Raising a lower bound one operator at a time: 8 electrons in 5 orbitals of nitrosamine

Nitrosamine (H₂N₂O, SMILES NN=O, with its heavy atoms numbered from the left). It lies in the xy plane. Bond lengths in Å: N1–N2 1.31; N2–O 1.22. We keep 8 electrons in 5 delocalized RHF/6-31G* orbitals, named by their main parts, and freeze the other 16. Filled in the mean field: 1 = sp(N2) − p(O), 2 = πz(N2–O) + pz(N1), 3 = sp(N2) + p(O), 4 = πz(N2–O) − pz(N1). Empty: 5 = πz*(N1–N2–O).

Let a_p and b_p remove an up and a down electron from orbital p, and E_pq = a_p†a_q + b_p†b_q. Then H = Σ h_pq E_pq + ½ Σ (pq|rs) (E_pq E_rs − δ_qr E_ps) is defined by these rounded integrals, with h_pq = h_qp and (pq|rs) = (qp|rs) = (rs|pq). Any others are set to zero. That can drop small repulsion integrals, apart from their mean field, which we add to h. With that and the rounding, this H is only a model of the active space. Energies are in millihartree.
h11 = −3752, h22 = −3530, h33 = −3575, h44 = −3115, h55 = −3379, h13 = 70, h24 = −380, h25 = 179, h45 = −252
(11|11) = 660, (11|22) = 447, (11|33) = 482, (11|44) = 351, (11|55) = 538, (22|22) = 465, (22|33) = 435, (22|44) = 431, (22|55) = 494, (33|33) = 634, (33|44) = 409, (33|55) = 481, (44|44) = 471, (44|55) = 421, (55|55) = 573
(12|12) = 25, (13|13) = 145, (14|14) = 5, (15|15) = 49, (23|23) = 16, (24|24) = 150, (25|25) = 125, (34|34) = 13, (35|35) = 24, (45|45) = 102
(11|13) = 111, (11|24) = 55, (11|25) = −116, (11|45) = 13, (22|24) = 24, (22|25) = −31, (22|45) = 9, (33|13) = −101, (33|24) = 140, (33|25) = 30, (33|45) = 114, (44|13) = −40, (44|24) = −16, (44|25) = 54, (44|45) = −4, (55|13) = 33, (55|24) = 57, (55|25) = −78, (55|45) = 24
(12|14) = 6, (12|15) = −29, (12|23) = 6, (12|34) = −5, (12|35) = −21, (13|24) = −61, (13|25) = −91, (13|45) = −66, (14|15) = −3, (14|23) = −4, (14|34) = −6, (14|35) = −8, (15|23) = −20, (15|34) = −7, (15|35) = 21, (23|34) = 11, (24|25) = 10, (24|45) = 114, (25|45) = 36, (34|35) = 9

E₀ is the lowest energy of this finite-basis H for N↑ = 4 up and N↓ = 4 down electrons. Write u_p = a_p†a_p and d_p = b_p†b_p for the occupations. ⟨H⟩ is linear in the moments, the expectation values of normal-ordered products, which make up the reduced density matrices (RDMs). As H is real, we can take the state to be real, so that a product and its adjoint have the same moment. We also average every state over exchanging up and down, so that ⟨d1⟩ = ⟨u1⟩ and so on. Minimizing ⟨H⟩ over all values of the moments that meet a chosen set of necessary conditions is a semidefinite program, and gives a lower bound (the variational 2-RDM method, or bootstrap).

The N-representability conditions that we impose are:
- Sum rules: ⟨(N↑ − 4)X⟩ = ⟨(N↓ − 4)X⟩ = 0, where X is 1, a_p†a_q or b_p†b_q.
- Box bounds: a product of occupations has a moment between 0 and 1, and any other moment is within ±0.5.
- ⟨A†A⟩ ≥ 0 for each single operator A that is a product of one or two creators or annihilators.
- The square O†O has ⟨O†O⟩ ≥ 0 for every real combination O of the operators in a chosen basis, so that their moment matrix ⟨A†B⟩ is positive semidefinite. It has a block for each way of changing N↑ and N↓, up to exchanging them: a†a (with b†b and 1), a†b, aa, ba, a†a†, a†b†, a and a†. Complete blocks give the P (pair), Q (hole pair) and G (particle–hole) conditions. With only two holes, Q alone would already be exact.

This H is small enough to diagonalize, so we do that first. To make a trial state, we take the main kets of the exact lowest state, and optimize and round their amplitudes. This trial state, which we don't normalize, gives an upper bound. In its kets, pq creates the singlet pair a_p†b_q† + a_q†b_p†, and pp creates a_p†b_p†.
ψ = 200|11 22 33 44⟩ − 24|11 22 33 55⟩ − 23|11 33 44 55⟩ + 12|11 24 33 55⟩ − 7|11 22 44 55⟩ − 7|22 33 44 55⟩ + 6|13 22 44 55⟩ − 5|11 22 33 45⟩ − 5|11 25 33 44⟩
Its energy is U ≈ −16236.539, and its correlation energy, counted from its first ket, is 35. The orbitals hold 2.00, 1.97, 2.00, 1.96 and 0.08 electrons, each rounded separately. By the gap we mean U minus the lower bound, and by a gain or loss a rise or fall of the lower bound. We also solve with complete blocks beforehand, and use that bound and E₀ to judge our progress and decide when to stop.

We start with the operators that come nearest to annihilating ψ, those whose ⟨A†A⟩ in ψ is under 0.1 times its average over all states with this number and spin:
Block a†a: all but the constant, u1, u2, u3, u4, a5†a1, a5†a2, a5†a3, a5†a4, d1, d2, d3, d4, b5†b1, b5†b2, b5†b3 and b5†b4
Block a†b: all but a2†b1, a2†b3, a2†b5, a4†b1, a4†b3, a4†b5, a5†b1, a5†b2, a5†b3 and a5†b4
Block aa: a5a1, a5a2, a5a3, a5a4
Block ba: b5a1, b5a2, b5a3, b5a4, b1a5, b2a5, b3a5, b4a5, b5a5
Block a†b†: all but a2†b2†, a4†b4† and a5†b5†
Block a: a5
Block a†: all but a5†
The bound is then −16679.

At each step we look for single operators or small groups that would rule out the current minimizer, and shortlist them, mainly by cheap estimates that use ψ. We try each candidate by solving again, and keep the one that raises the bound most per operator. Those that we show or work through are picked afterwards: the winner, and a sample that favours large gains and violations. Choices are made before rounding, and ties or very near ties are broken arbitrarily. Gains, losses and computed bounds follow from the rounded gaps, so a very small gain or loss shows as zero. Moments, matrix entries, weights and other diagnostics are each rounded from unrounded values, so they can disagree in the last digits, or show as zero when small. Numbers are computed in floating point unless they are called proved. Proved bounds are rounded outwards, and the windows between them come from the printed numbers, as do percentages. By the minimizer we mean the optimal moments, taken near their analytic centre if they aren't unique.

The dual solution is a certificate: it writes ⟨H⟩ as the bound plus nonnegative terms, such as weighted squares. A term's slack is its value in ψ, so the slacks add up to the gap and show where the bound, or ψ, falls short. In a tight certificate, an operator's square can therefore have a large weight only if the operator nearly annihilates ψ. A certificate's split into squares isn't unique, so squares that we quote in different places can come from different splits.

Step 1. The gap is 442. We try 30 candidates, and show 11.
Slack in each block or other part of the certificate, leaving out any that rounds to zero: box bounds 349, single operators 65, a†a 24, ba 1, a†b† 3.
Terms with most slack, taking at most one from each block: 250(0.5 + ⟨a2†b2†b5a5⟩) has 97; 204(0.5 + ⟨a4†b4†b5a5⟩) has 78.
(a) The minimizer has ⟨u5⟩ = 0.63 (0.04 in ψ), ⟨a3†b3†b5a5⟩ = −0.5 (−0.03 in ψ; coefficient 48 in ⟨H⟩, counting every term with this moment), ⟨u3⟩ = 0.85, ⟨u3d3⟩ = 0.71 and ⟨u5d5⟩ = 0.27. For O = a3†b3† + a5†b5†,
⟨O†O⟩ = [1 − 2⟨u3⟩ + ⟨u3d3⟩] + [1 − 2⟨u5⟩ + ⟨u5d5⟩] + 2⟨a3†b3†b5a5⟩ = 0.01 + 0.01 − 1.00 = −0.98, against 0.89 in ψ.
Adding a5†b5† would constrain ⟨a2†b4†b5a5⟩, ⟨a1†b1†b5a5⟩, ⟨a1†b3†b5a5⟩ and ⟨a3†b3†b5a5⟩, whose box-bound terms have slack 64 + 46 + 40 + 22 = 172. It gains 183.
(b) The minimizer has ⟨u2u5⟩ = 0.48 (0.02 in ψ), ⟨a2†b4†b5a5⟩ = −0.5 (−0.06 in ψ; coefficient 144 in ⟨H⟩), ⟨a2†b2†b5a5⟩ = −0.5 (−0.11 in ψ; coefficient 250 in ⟨H⟩), ⟨u2⟩ = 0.84, ⟨u4u5⟩ = 0.36 and ⟨u5a2†a4⟩ = 0.09. For O = a5†a2 + 0.9 b2†b5 + 0.8 b4†b5,
⟨O†O⟩ = [⟨u2⟩ − ⟨u2u5⟩] + 0.81[⟨u5⟩ − ⟨u2u5⟩] + 0.64[⟨u5⟩ − ⟨u4u5⟩] + 1.8⟨a2†b2†b5a5⟩ + 1.6⟨a2†b4†b5a5⟩ − 1.44⟨u5a2†a4⟩ = 0.36 + 0.12 + 0.17 − 0.90 − 0.80 − 0.13 = −1.18, against 0.72 in ψ.
Adding a5†a2 would constrain ⟨a2†b2†b5a5⟩ and ⟨a2†b4†b5a5⟩, whose box-bound terms have slack 97 + 64 = 161. It gains 176.
Gains from other candidates: a5†a4 → 149; d4 → 15; b5†b2 → 176; b5†b4 → 149; a5†b1 → 74; a5†b3 → 55; b3a1 → 14; a2†a5† and a4†a5† → 61; a2†b2† → 24.
We keep a5†b5†, which puts a pair into πz*(N1–N2–O). The new certificate has a5†b5† in the square of a5†b5† + 0.74 a1†b1† + 0.55 a2†b4† + 0.55 a4†b2† + …, with weight 66, and its cross terms with a5†b5† supply all of the coefficient 144 of ⟨a2†b4†b5a5⟩ in ⟨H⟩.

Step 2. The gap is 258.5. We try 30 candidates, and show 8.
Terms with most slack: 250(0.5 + ⟨a2†b2†b5a5⟩) has 97; 204(0.5 + ⟨a4†b4†b5a5⟩) has 78.
(a) The minimizer has ⟨u4d5⟩ = 0.49 (0.02 in ψ), ⟨a4†b4†b5a5⟩ = −0.5 (−0.12 in ψ; coefficient 204 in ⟨H⟩), ⟨u4⟩ = 0.74 and ⟨u5⟩ = 0.60. For O = a4†b5 − 0.9 a5†b4,
⟨O†O⟩ = [⟨u5⟩ − ⟨u4d5⟩] + 0.81[⟨u4⟩ − ⟨u4d5⟩] + 1.8⟨a4†b4†b5a5⟩ = 0.11 + 0.20 − 0.90 = −0.59, against 0.59 in ψ.
Adding a4†b5 and a5†b4 would constrain ⟨a4†b4†b5a5⟩, whose box-bound term has slack 78. They gain 102.1, and separately they gain 11.2 and 9.9.
(b) The minimizer has ⟨u4d4⟩ = 0.48 (0.98 in ψ) and ⟨u5d5⟩ = 0.26. For O = a4†b4† + 0.9 a5†b5†,
⟨O†O⟩ = [1 − 2⟨u4⟩ + ⟨u4d4⟩] + 0.81[1 − 2⟨u5⟩ + ⟨u5d5⟩] + 1.8⟨a4†b4†b5a5⟩ = 0.00 + 0.05 − 0.90 = −0.85, against 0.58 in ψ.
Adding a4†b4† would constrain ⟨a4†b4†b5a5⟩, whose box-bound term has slack 78. It gains 132.2.
(c) The minimizer has ⟨a2†b2†b5a5⟩ = −0.5 (−0.11 in ψ; coefficient 250 in ⟨H⟩), ⟨u2d2⟩ = 0.70 (0.98 in ψ) and ⟨u2⟩ = 0.85. For O = a2†b2† + 0.9 a5†b5†,
⟨O†O⟩ = [1 − 2⟨u2⟩ + ⟨u2d2⟩] + 0.81[1 − 2⟨u5⟩ + ⟨u5d5⟩] + 1.8⟨a2†b2†b5a5⟩ = 0.00 + 0.05 − 0.90 = −0.85, against 0.59 in ψ.
Adding a2†b2† would constrain ⟨a2†b2†b5a5⟩, whose box-bound term has slack 97. It gains 143.1.
Gains from other candidates: u2 → 17.2; a5†a2 → 125.7; a5†a4 → 114.9; a2†b5 and a5†b2 → 124.8; a2†a5† and a4†a5† → 48.1.
We keep a2†b2†, which puts a pair into πz(N2–O) + pz(N1).

Step 3. The gap is 115.4. We try 28 candidates, and show 9.
Terms with most slack: 204(0.5 + ⟨a4†b4†b5a5⟩) has 78.
(a) The minimizer has ⟨a4†b4†b5a5⟩ = −0.5 (−0.12 in ψ; coefficient 204 in ⟨H⟩), ⟨u4d4⟩ = 0.74 (0.98 in ψ), ⟨u5⟩ = 0.33 (0.04 in ψ), ⟨u4⟩ = 0.87 and ⟨u5d5⟩ = 0.18. For O = a4†b4† + 0.6 a5†b5†,
⟨O†O⟩ = [1 − 2⟨u4⟩ + ⟨u4d4⟩] + 0.36[1 − 2⟨u5⟩ + ⟨u5d5⟩] + 1.2⟨a4†b4†b5a5⟩ = 0.00 + 0.19 − 0.60 = −0.41, against 0.22 in ψ.
Adding a4†b4† would constrain ⟨a4†b4†b5a5⟩, whose box-bound term has slack 78. It gains 103.7.
(b) The minimizer has ⟨u4u5⟩ = 0.19 (0.02 in ψ) and ⟨a2†b5†b4a4⟩ = −0.08 (0.00 in ψ; coefficient 456 in ⟨H⟩). For A = a2†a4, B = b4†b5, C = b4†b2 and D = u1,
⟨A†A⟩ = ⟨u4⟩ − ⟨u2u4⟩ = 0.092
⟨A†B⟩ = ⟨a2†b5†b4a4⟩ = −0.077, ⟨B†B⟩ = ⟨u5⟩ − ⟨u4u5⟩ = 0.130
⟨A†C⟩ = ⟨a2†b2†b4a4⟩ = −0.055, ⟨B†C⟩ = ⟨a2†a5⟩ − ⟨u4a2†a5⟩ = 0.005, ⟨C†C⟩ = ⟨u2⟩ − ⟨u2u4⟩ = 0.13
⟨A†D⟩ = ⟨u1a2†a4⟩ = −0.076, ⟨B†D⟩ = ⟨d1a4†a5⟩ = −0.194, ⟨C†D⟩ = ⟨d1a2†a4⟩ = −0.06, ⟨D†D⟩ = ⟨u1⟩ = 0.96
So O = A + 0.9B + 0.4C + 0.3D has ⟨O†O⟩ = −0.039, against 0.11 in ψ.
Adding u1 gains 3.2.
Gains from other candidates: the constant → 2.7; a5†a3 → 3.3; a5†a4 → 76.4; b5†b4 → 76.4; a4†b5 → 5.5; a4†b5 and a5†b4 → 79.2; b4a4 → 16.8.
We keep a4†b4†, which puts a pair into πz(N2–O) − pz(N1). To see why a4†b4† and a5†b5† go together, note that a4†b4†|11 22 33 55⟩ = a5†b5†|11 22 33 44⟩. These kets have amplitudes −24 and 200 in ψ, so they cancel in a4†b4† + 0.12 a5†b5†. Its square averages to 0 in ψ, against 0.014 for a4†b4† alone. The new certificate has a4†b4† in the square of a4†b4† + 0.68 a2†b2† + 0.34 a2†b5† + 0.25 a5†b5† + …, with weight 401, and its cross terms with a4†b4† supply all of the coefficient 204 of ⟨a4†b4†b5a5⟩ in ⟨H⟩.

If a square averages to −v at the minimizer, forcing it up to zero should raise the bound by about kv²/2, where k is its stiffness. A new operator often gains more than that, since it allows other squares too. One extra solve gives the stiffness of every square: 1/k = gᵀ(∇²Φ)⁻¹g, where g is the gradient of that average with respect to the independent moments, and Φ = −μ Σ log det is the interior-point solver's barrier, summed over the blocks and scalar inequalities, at the central path's point with μ = gap/200. These estimates can be a poor guide, so we leave them out at steps where box bounds account for much of the gap.

Step 4. The gap is 11.74. We try 22 candidates, and show 9.
Slack by part: a†a 8.3, a†b† 3.4.
The minimizer has ⟨u3a4†a5⟩ = −0.07 (−0.02 in ψ; coefficient 420 in ⟨H⟩) and ⟨u4u5⟩ = 0.08 (0.02 in ψ). For A = a4†a5, B = a4†a2, C = u3 and D = u2,
⟨A†A⟩ = ⟨u5⟩ − ⟨u4u5⟩ = 0.034
⟨A†B⟩ = ⟨a2†a5⟩ − ⟨u4a2†a5⟩ = −0.026, ⟨B†B⟩ = ⟨u2⟩ − ⟨u2u4⟩ = 0.034
⟨A†C⟩ = ⟨u3a4†a5⟩ = −0.066, ⟨B†C⟩ = ⟨u3a2†a4⟩ = −0.033, ⟨C†C⟩ = ⟨u3⟩ = 0.96
⟨A†D⟩ = ⟨u2a4†a5⟩ = −0.006, ⟨B†D⟩ = 0, ⟨C†D⟩ = ⟨u2u3⟩ = 0.925, ⟨D†D⟩ = ⟨u2⟩ = 0.97
So O = A + 0.8B + 0.7C − 0.6D has ⟨O†O⟩ = −0.065, against 0.028 in ψ.
Adding u2 and u3 would give the enlarged matrix the lowest eigenvalue −0.039, whose eigenvector's square has stiffness 5200, which suggests a gain of 4.0. They gain 7.39, and separately they gain 0.50 and 1.65.
Other candidates:
add | lowest eigenvector of the enlarged matrix | eigenvalue −v | eigenvector's square in ψ | k | kv²/2 | gain
u1 | 0.4 b1†b3 − 0.4 b2†b5 + 0.3 a1†a3 − 0.06 u1 + … | −0.0033 | 0.019 | 190000 | 1.0 | 0.49
a5†a2 | 0.7 b2†b5 + 0.5 b2†b4 − 0.2 b1†b3 + 0.1 a5†a2 + … | −0.013 | 0.010 | 45000 | 3.8 | 4.25
a5†a4, d2, d3 | 0.6 b4†b5 + 0.4 d3 − 0.3 d2 + 0.3 b4†b2 + … | −0.049 | 0.0090 | 4600 | 5.5 | 9.70
d2, d3 | 0.5 b4†b5 + 0.4 d3 − 0.4 d2 + 0.3 b4†b2 + … | −0.039 | 0.014 | 5200 | 4.0 | 7.39
d3 | 0.5 b2†b5 + 0.4 b4†b5 + 0.3 b2†b4 + 0.1 d3 + … | −0.010 | 0.028 | 23000 | 1.2 | 1.65
b5†b2 | 0.7 a2†a5 + 0.5 a2†a4 − 0.2 a1†a3 + 0.1 b5†b2 + … | −0.013 | 0.010 | 45000 | 3.8 | 4.25
b5†b4 | 0.7 a4†a5 + 0.4 a4†a2 − 0.4 a1†a3 + 0.1 b5†b4 + … | −0.012 | 0.011 | 34000 | 2.4 | 3.44
a2†a4†, a2†a5† | 0.7 a2†a4† − 0.7 a2†a5† | −0.029 | 0 | 9800 | 4.1 | 6.44
We keep a5†a2, which moves an electron from πz(N2–O) + pz(N1) to πz*(N1–N2–O). Note that b2†b5|11 33 44 55⟩ = a5†a2|11 22 33 44⟩. These kets have amplitudes −23 and 200 in ψ, so they cancel in b2†b5 + 0.12 a5†a2. Its square averages to 0.0041 in ψ, against 0.017 for b2†b5 alone. The new certificate has a5†a2 in the square of b2†b5 + 0.91 b2†b4 − 0.64 b1†b3 + 0.16 a5†a2 + …, with weight 197, and its cross terms with a5†a2 supply 63 of the coefficient 250 of ⟨a2†b2†b5a5⟩ in ⟨H⟩.

Step 5. The gap is 7.49. We try 22 candidates, and show 9.
Slack by part: a†a 5.8, a†b† 1.7.
Terms with most slack: the square of b2†b5 + 0.88 b2†b4 − 0.69 b1†b3 − 0.52 a4†a2 + … with weight 192 has 3.8; the square of a4†b4† + 0.91 a1†b1† + 0.75 a2†b2† + 0.43 a5†b5† + … with weight 145 has 1.7.
(a) The minimizer has ⟨u4u5⟩ = 0.06 (0.02 in ψ) and ⟨a2†a5⟩ = −0.039 (−0.020 in ψ; coefficient 716 in ⟨H⟩). For A = b4†b5, B = b4†b2, C = a5†a4 and D = a5†a2,
⟨A†A⟩ = ⟨u5⟩ − ⟨u4u5⟩ = 0.0310
⟨A†B⟩ = ⟨a2†a5⟩ − ⟨u4a2†a5⟩ = −0.0206, ⟨B†B⟩ = ⟨u2⟩ − ⟨u2u4⟩ = 0.031
⟨A†C⟩ = ⟨a4†b4†b5a5⟩ = −0.145, ⟨B†C⟩ = ⟨a2†b5†b4a4⟩ = −0.010, ⟨C†C⟩ = ⟨u4⟩ − ⟨u4u5⟩ = 0.91
⟨A†D⟩ = ⟨a2†b4†b5a5⟩ = −0.060, ⟨B†D⟩ = ⟨a2†b4†b2a5⟩ = −0.004, ⟨C†D⟩ = ⟨a2†a4⟩ − ⟨u5a2†a4⟩ = −0.01, ⟨D†D⟩ = ⟨u2⟩ − ⟨u2u5⟩ = 0.91
So O = A + 0.6B + 0.2C + 0.1D has ⟨O†O⟩ = −0.010, against 0.014 in ψ.
Adding a5†a4 would give eigenvalue −0.015 and stiffness 32000, so we expect 3.6. It gains 4.86.
(b) The minimizer has ⟨u3a2†a5⟩ = −0.0639 (−0.02 in ψ; coefficient 120 in ⟨H⟩), ⟨u2u5⟩ = 0.064 (0.02 in ψ), ⟨u3⟩ = 0.973, ⟨u4⟩ = 0.969, ⟨u5⟩ = 0.090, ⟨u3u4⟩ = 0.942 and ⟨u4a2†a5⟩ = −0.0185. For O = b2†b5 + 0.7 d3 − 0.64 d4,
⟨O†O⟩ = [⟨u5⟩ − ⟨u2u5⟩] + 0.49⟨u3⟩ + 0.4096⟨u4⟩ + 1.4⟨u3a2†a5⟩ − 1.28⟨u4a2†a5⟩ − 0.896⟨u3u4⟩ = 0.0260 + 0.4768 + 0.3969 − 0.0895 + 0.0237 − 0.8440 = −0.0101, against 0.028 in ψ.
Adding d3 and d4 would give eigenvalue −0.030 and stiffness 5600, so we expect 2.5. They gain 5.10, and separately they gain 1.75 and 0.22.
Gains from other candidates: the constant → 0.79; a5†a4, d2 and d3 → 7.37; a5†a4, d3 and d4 → 7.21; d2 and d3 → 4.99; d3 → 1.75; b5†b4 → 1.47; a2†a3† and a3†a5† → 4.84.
We keep a5†a4, which moves an electron from πz(N2–O) − pz(N1) to πz*(N1–N2–O). Note that b4†b5|11 22 33 55⟩ = a5†a4|11 22 33 44⟩. These kets have amplitudes −24 and 200 in ψ, so they cancel in b4†b5 + 0.12 a5†a4. Its square averages to 0.0041 in ψ, against 0.018 for b4†b5 alone.

Step 6. The gap is 2.626. We try 21 candidates, and show 9.
add | eigenvector | −v | in ψ | k | kv²/2 | gain
u2, d3 | 0.5 b4†b5 + 0.5 b2†b5 + 0.4 d3 − 0.3 u2 + … | −0.010 | 0.0023 | 22000 | 1.1 | 2.530
u3 | 0.6 b2†b5 + 0.6 b4†b5 + 0.3 b2†b4 + 0.07 u3 + … | −0.0032 | 0.0025 | 120000 | 0.61 | 1.256
u4 | 0.6 b2†b5 + 0.6 b4†b5 + 0.3 b2†b4 + 0.06 u4 + … | −0.0024 | 0.0017 | 200000 | 0.58 | 1.082
u4, d3 | 0.5 b2†b5 + 0.5 b4†b5 + 0.4 d3 − 0.3 u4 + … | −0.0092 | 0.0021 | 22000 | 0.93 | 2.552
a5†a3 | 0.6 b1†b4 + 0.5 b1†b2 + 0.5 b1†b5 + 0.03 a5†a3 + … | −0.00061 | 0.0010 | 480000 | 0.089 | 0.167
d1 | 0.6 b2†b5 + 0.5 b4†b5 + 0.3 b2†b4 + 0.06 d1 + … | −0.0023 | 0.0015 | 210000 | 0.56 | 1.029
d3 | 0.6 b2†b5 + 0.6 b4†b5 + 0.3 b2†b4 + 0.07 d3 + … | −0.0042 | 0.0026 | 90000 | 0.79 | 1.600
b5†b4 | 0.5 b2†b5 − 0.4 a4†a5 + 0.4 a1†a3 − 0.05 b5†b4 + … | −0.00051 | 0.0016 | 160000 | 0.021 | 0.020
a3†a4†, a3†a5† | 0.7 a3†a4† + 0.7 a3†a5† | −0.0076 | 0 | 27000 | 0.78 | 1.259
We keep d3, which counts the down electrons in sp(N2) + p(O).

Step 7. The gap is 1.026. We try 20 candidates, and show 10.
Slack by part: a†a 0.92, a†b† 0.11.
add | eigenvector | −v | in ψ | k | kv²/2 | gain
u1 | 0.5 b2†b5 + 0.5 b4†b5 + 0.4 d3 − 0.4 u1 + … | −0.0041 | 0.00080 | 52000 | 0.44 | 0.768
u2 | 0.5 b4†b5 + 0.4 d3 − 0.4 u2 + 0.4 b2†b5 + … | −0.0046 | 0.0010 | 50000 | 0.53 | 0.930
u3 | 0.4 d3 − 0.4 u3 + 0.3 b4†b5 + 0.3 b2†b5 + … | −0.0030 | 0.00027 | 120000 | 0.54 | 0.849
u4 | 0.5 b2†b5 + 0.4 b4†b5 + 0.4 d3 − 0.4 u4 + … | −0.0038 | 0.00089 | 55000 | 0.40 | 0.952
d1 | 0.5 b2†b5 + 0.5 b4†b5 + 0.4 d3 − 0.4 d1 + … | −0.0047 | 0.00081 | 53000 | 0.59 | 0.914
d2 | 0.5 b4†b5 + 0.4 d3 + 0.4 b4†b2 − 0.4 d2 + … | −0.0056 | 0.00058 | 39000 | 0.61 | 0.909
b5†b1 | 0.6 a1†a5 + 0.5 a1†a4 + 0.5 a1†a2 + 0.04 b5†b1 + … | −0.0010 | 0.00091 | 290000 | 0.15 | 0.250
a2†a3†, a3†a4† | 0.7 a2†a3† − 0.7 a3†a4† | −0.0026 | 0 | 150000 | 0.51 | 0.472
a2†a3†, a3†a4†, a3†a5† | 0.6 a3†a5† + 0.6 a3†a4† − 0.5 a2†a3† | −0.0077 | 0 | 21000 | 0.62 | 0.970
a3†a4†, a3†a5† | 0.7 a3†a4† + 0.7 a3†a5† | −0.0046 | 0 | 45000 | 0.48 | 0.580
We keep u4, which counts the up electrons in πz(N2–O) − pz(N1). Note that u4|11 22 33 44⟩ = d3|11 22 33 44⟩. So this ket of ψ is annihilated by u4 − d3. Its square averages to 0.020 in ψ, against 1.0 for u4 alone. The new certificate has u4 in the square of b2†b5 − 0.91 b1†b3 + 0.88 b4†b5 + 0.56 d3 − 0.5 u4 + …, with weight 231.

With 7 operators added, the bound is −16236.613 and the gap is 0.074. We stop here, because little is left to gain in this way.

To judge what completing one block would gain, we can add up kv²/2 over the negative eigenvectors that it would have at the last minimizer:
block | lowest eigenvalue | Σ kv²/2 | gain
a†a | −0.00044 | 0.11 | 0.055
a†b | 0 | 0 | 0.000
aa | 0.0077 | 0 | 0.000
ba | 0.0012 | 0 | 0.000
a†a† | −0.00052 | 0.081 | 0.055
Completing every block, which gives all of P, Q and G, would leave a gap of 0.019. Adding the T1 and T2 conditions as well, ⟨O†O + OO†⟩ ≥ 0 for every cubic O, would leave 0.019.

To see which of the first 6 choices still matter, we take each out of the final basis in turn:
operators | gain when added | loss if removed now
a5†b5† | 183 | 126.1
a2†b2† | 143.1 | 10.34
a4†b4† | 103.7 | 17.33
a5†a2 | 4.25 | 2.872
a5†a4 | 4.86 | 2.257
d3 | 1.600 | 1.470

A cheaper search takes the candidate with the highest score per operator at each step, without trying the others. Let −v be the lowest eigenvalue that the candidate's block would have at the minimizer, and s the average in ψ of that eigenvector's square. From the same start, each score picks up to 7 operators, and stops sooner if it finds no candidate that fits. These are its picks, and the gap after each:
By the violation v: a5†b5† → 258.5; a4†b4† → 126.3; a2†b2† → 11.74; u2 and u3 → 4.35; b5†b4 → 2.036; b5†b2 → 0.117.
By the relative violation v/(v + s): a4†b4† → 381; a5†b5† → 126.3; a2†b5 → 123.7; a2†b2† → 11.74; a5†a1 → 10.64; a5†a3 → 10.48; a5†a2 → 6.24.
By their product v²/(v + s): a5†b5† → 258.5; a4†b4† → 126.3; a2†b2† → 11.74; a2†a3†, a3†a4† and a3†a5† → 1.161; a1†a5† → 0.169.
The search above left 0.074 after 7 operators.

The sum-of-squares certificate for the conditions that we chose, rounded to rational numbers and verified in exact arithmetic, proves E₀ ≥ −16236.614. These are some of its main squares:
weight | operator | slack
617 | a2†b2† + 0.34 a4†b4† − 0.2 a2†b4† − 0.2 a4†b2† + … | 0.001
540 | a1†b1† + 0.36 a3†b3† + 0.3 a1†b3† + 0.3 a3†b1† + … | <0.0001
486 | a2†b4† + 0.35 a4†b5† + 0.32 a5†b4† + 0.26 a4†b2† + … | 0.005
383 | a4†b4† + 0.23 a2†b5† + 0.23 a5†b2† + 0.1 a5†b5† + … | 0.001
256 | b2†b5 − 0.79 b1†b3 + 0.65 b4†b5 − 0.5 a4†a2 + … | 0.018
124 | b4†b5 − 0.53 b1†b3 − 0.4 b3†b1 + 0.24 d3 + … | 0.005
Since a2†b4† puts an electron into the nearly full πz(N2–O) + pz(N1), it nearly annihilates ψ, and its square averages to only 0.0035 there.

With the trial state, we have proved −16236.614 ≤ E₀ ≤ −16236.539, a window of 0.075, or 0.21% of ψ's correlation energy. Our earlier diagonalization gave E₀ ≈ −16236.558, so the lower bound is off by 0.056 and the upper by 0.019.